Rotating before bounding: six Majorana fermions with seven couplings

The γᵢ are Hermitian, with γᵢγⱼ + γⱼγᵢ = 2δᵢⱼ, and act on 8 states, of both fermion parities. A string is a Hermitian product such as iγ₁γ₂, and squares to 1. Enclose the lowest eigenvalue E₀ of
  (a) H = 2iγ₁γ₄ + 2iγ₂γ₅ + 4γ₁γ₂γ₃γ₄ − 2γ₁γ₂γ₃γ₆ − 2γ₁γ₃γ₄γ₆ − γ₂γ₃γ₄γ₅ + 3γ₂γ₃γ₅γ₆
  (b) H = −iγ₁γ₄ + iγ₂γ₅ + γ₁γ₂γ₃γ₄ − 3γ₁γ₂γ₃γ₆ − 2γ₁γ₃γ₄γ₆ + γ₂γ₃γ₄γ₅ − 2γ₂γ₃γ₅γ₆

Bounds, including intermediate ones, are rounded outwards (lower ones down, upper ones up). Percentages come from the rounded numbers as printed.

(a) A sum Σ aP of mutually anticommuting strings squares to Σ a², so it is at least −√(Σ a²). Splitting the terms into such groups,
  4γ₁γ₂γ₃γ₄ + 2iγ₂γ₅ − 2γ₁γ₂γ₃γ₆ ≥ −√(16 + 4 + 4) = −2√6
  −γ₂γ₃γ₄γ₅ + 3γ₂γ₃γ₅γ₆ ≥ −√(1 + 9) = −√10
  2iγ₁γ₄ − 2γ₁γ₃γ₄γ₆ ≥ −4 (term by term)
and E₀ ≥ −4 − 2√6 − √10 ≥ −12.0613.

A unitary U = exp(iθG/2) keeps the spectrum but changes this bound, so G and θ can be chosen to improve it. A string P that anticommutes with G becomes U†PU = cP + i·sPG, where c = cos θ and s = sin θ. G = γ₁γ₃γ₄γ₅ with c = 0.96, s = −0.28 sends
  2iγ₂γ₅ → (48i/25)γ₂γ₅ + 0.56γ₁γ₂γ₃γ₄, 4γ₁γ₂γ₃γ₄ → 3.84γ₁γ₂γ₃γ₄ − (28i/25)γ₂γ₅, −2γ₁γ₃γ₄γ₆ → −1.92γ₁γ₃γ₄γ₆ − (14i/25)γ₅γ₆, −γ₂γ₃γ₄γ₅ → −0.96γ₂γ₃γ₄γ₅ − (7i/25)γ₁γ₂
and gives H′ = 2iγ₁γ₄ + (4i/5)γ₂γ₅ + 4.4γ₁γ₂γ₃γ₄ − 2γ₁γ₂γ₃γ₆ − 1.92γ₁γ₃γ₄γ₆ − (14i/25)γ₅γ₆ − 0.96γ₂γ₃γ₄γ₅ − (7i/25)γ₁γ₂ + 3γ₂γ₃γ₅γ₆.

Grouping again,
  −(7i/25)γ₁γ₂ − 0.96γ₂γ₃γ₄γ₅ + 3γ₂γ₃γ₅γ₆ ≥ −3.163
  2iγ₁γ₄ ≥ −2
  4.4γ₁γ₂γ₃γ₄ − 2γ₁γ₂γ₃γ₆ − 1.92γ₁γ₃γ₄γ₆ ≥ −5.201
  (4i/5)γ₂γ₅ − (14i/25)γ₅γ₆ ≥ −0.977
so E₀ ≥ −11.341.

For an upper bound, use the original H and start from the state with iγ₂γ₃ = iγ₁γ₄ = iγ₅γ₆ = −1. Apply U for
  G = iγ₄γ₆, c₁ = 24/25, s₁ = −7/25
Only products of the fixed strings have nonzero means in the starting state, so ⟨iγ₁γ₄⟩ = ⟨γ₁γ₂γ₃γ₄⟩ = ⟨γ₂γ₃γ₅γ₆⟩ = −c₁ = −24/25, ⟨iγ₂γ₅⟩ = ⟨γ₁γ₃γ₄γ₆⟩ = 0, ⟨γ₁γ₂γ₃γ₆⟩ = ⟨γ₂γ₃γ₄γ₅⟩ = −s₁ = 7/25. This gives ⟨H⟩ = 2·(−24/25) + 4·(−24/25) − 2·(7/25) − 7/25 + 3·(−24/25) = −9.48.

Hence −11.341 ≤ E₀ ≤ −9.48, a gap of 20% of the trial energy's depth below the spectrum's mean (at 0). Numerically (uncertified) E₀ ≈ −9.4868, so the lower bound has over 99% of the slack.

(b) Grouping the terms,
  γ₁γ₂γ₃γ₄ − 3γ₁γ₂γ₃γ₆ − 2γ₁γ₃γ₄γ₆ ≥ −√(1 + 9 + 4) = −√14
  γ₂γ₃γ₄γ₅ − 2γ₂γ₃γ₅γ₆ ≥ −√(1 + 4) = −√5
  −iγ₁γ₄ + iγ₂γ₅ ≥ −2 (term by term)
and E₀ ≥ −2 − √5 − √14 ≥ −7.9778.

G = γ₁γ₃γ₅γ₆ with c = 0.96, s = −0.28 sends
  −iγ₁γ₄ → −(24i/25)γ₁γ₄ − 0.28γ₃γ₄γ₅γ₆, iγ₂γ₅ → (24i/25)γ₂γ₅ − 0.28γ₁γ₂γ₃γ₆, −3γ₁γ₂γ₃γ₆ → −2.88γ₁γ₂γ₃γ₆ − (21i/25)γ₂γ₅, −2γ₁γ₃γ₄γ₆ → −1.92γ₁γ₃γ₄γ₆ + (14i/25)γ₄γ₅, −2γ₂γ₃γ₅γ₆ → −1.92γ₂γ₃γ₅γ₆ − (14i/25)γ₁γ₂
and gives H′ = −(24i/25)γ₁γ₄ − 0.28γ₃γ₄γ₅γ₆ + (3i/25)γ₂γ₅ − 3.16γ₁γ₂γ₃γ₆ + γ₁γ₂γ₃γ₄ − 1.92γ₁γ₃γ₄γ₆ + (14i/25)γ₄γ₅ + γ₂γ₃γ₄γ₅ − 1.92γ₂γ₃γ₅γ₆ − (14i/25)γ₁γ₂.
G = γ₂γ₃γ₄γ₆ with c = 0.96, s = −0.28 sends
  −(24i/25)γ₁γ₄ → −(576i/625)γ₁γ₄ − 0.2688γ₁γ₂γ₃γ₆, −0.28γ₃γ₄γ₅γ₆ → −0.2688γ₃γ₄γ₅γ₆ − (49i/625)γ₂γ₅, (3i/25)γ₂γ₅ → (72i/625)γ₂γ₅ − 0.0336γ₃γ₄γ₅γ₆, −3.16γ₁γ₂γ₃γ₆ → −3.0336γ₁γ₂γ₃γ₆ + (553i/625)γ₁γ₄, γ₁γ₂γ₃γ₄ → 0.96γ₁γ₂γ₃γ₄ + (7i/25)γ₁γ₆, −1.92γ₁γ₃γ₄γ₆ → −1.8432γ₁γ₃γ₄γ₆ + (336i/625)γ₁γ₂, (14i/25)γ₄γ₅ → (336i/625)γ₄γ₅ − 0.1568γ₂γ₃γ₅γ₆, γ₂γ₃γ₄γ₅ → 0.96γ₂γ₃γ₄γ₅ − (7i/25)γ₅γ₆, −1.92γ₂γ₃γ₅γ₆ → −1.8432γ₂γ₃γ₅γ₆ − (336i/625)γ₄γ₅, −(14i/25)γ₁γ₂ → −(336i/625)γ₁γ₂ − 0.1568γ₁γ₃γ₄γ₆
and gives H″ = −(23i/625)γ₁γ₄ − 3.3024γ₁γ₂γ₃γ₆ − 0.3024γ₃γ₄γ₅γ₆ + (23i/625)γ₂γ₅ + 0.96γ₁γ₂γ₃γ₄ + (7i/25)γ₁γ₆ − 2γ₁γ₃γ₄γ₆ − 2γ₂γ₃γ₅γ₆ + 0.96γ₂γ₃γ₄γ₅ − (7i/25)γ₅γ₆.

Grouping again,
  −(23i/625)γ₁γ₄ ≥ −0.0368
  0.96γ₁γ₂γ₃γ₄ − 3.3024γ₁γ₂γ₃γ₆ − 2γ₁γ₃γ₄γ₆ ≥ −3.979
  (23i/625)γ₂γ₅ ≥ −0.0368
  0.96γ₂γ₃γ₄γ₅ − 2γ₂γ₃γ₅γ₆ − 0.3024γ₃γ₄γ₅γ₆ ≥ −2.239
  (7i/25)γ₁γ₆ − (7i/25)γ₅γ₆ ≥ −0.396
so E₀ ≥ −6.6876.

For an upper bound, use the original H and start from the uniform mixture with γ₂γ₃γ₄γ₅ = −1, γ₁γ₂γ₃γ₆ = 1. Apply U in turn for
  G = iγ₁γ₅, c₁ = 4/5, s₁ = 3/5
  G = iγ₂γ₄, c₂ = 12/13, s₂ = −5/13
  G = γ₁γ₃γ₅γ₆, c₃ = 24/25, s₃ = −7/25
  G = γ₂γ₃γ₄γ₆, c₄ = 40/41, s₄ = −9/41
Then ⟨iγ₁γ₄⟩ = s₁s₂s₃c₄ − c₁c₂c₃s₄ = 14568/66625, ⟨iγ₂γ₅⟩ = c₁c₂s₃c₄ − s₁s₂c₃s₄ = −3336/13325, ⟨γ₁γ₂γ₃γ₄⟩ = −s₁c₄ = −24/41, ⟨γ₁γ₂γ₃γ₆⟩ = c₁c₂c₃c₄ + s₁s₂s₃s₄ = 9027/13325, ⟨γ₁γ₃γ₄γ₆⟩ = −c₁s₂c₃c₄ + s₁c₂s₃s₄ = 21468/66625, ⟨γ₂γ₃γ₄γ₅⟩ = −c₁c₄ = −32/41, ⟨γ₂γ₃γ₅γ₆⟩ = s₁c₂c₃c₄ − c₁s₂s₃s₄ = 7164/13325. This gives ⟨H⟩ = −14568/66625 − 3336/13325 − 24/41 − 3·(9027/13325) − 2·(21468/66625) − 32/41 − 2·(7164/13325) ≤ −5.5869.

Hence −6.6876 ≤ E₀ ≤ −5.5869, a gap of 20% of the trial energy's depth below the spectrum's mean (at 0). Numerically E₀ ≈ −5.8792, so the lower bound has 73% of the slack.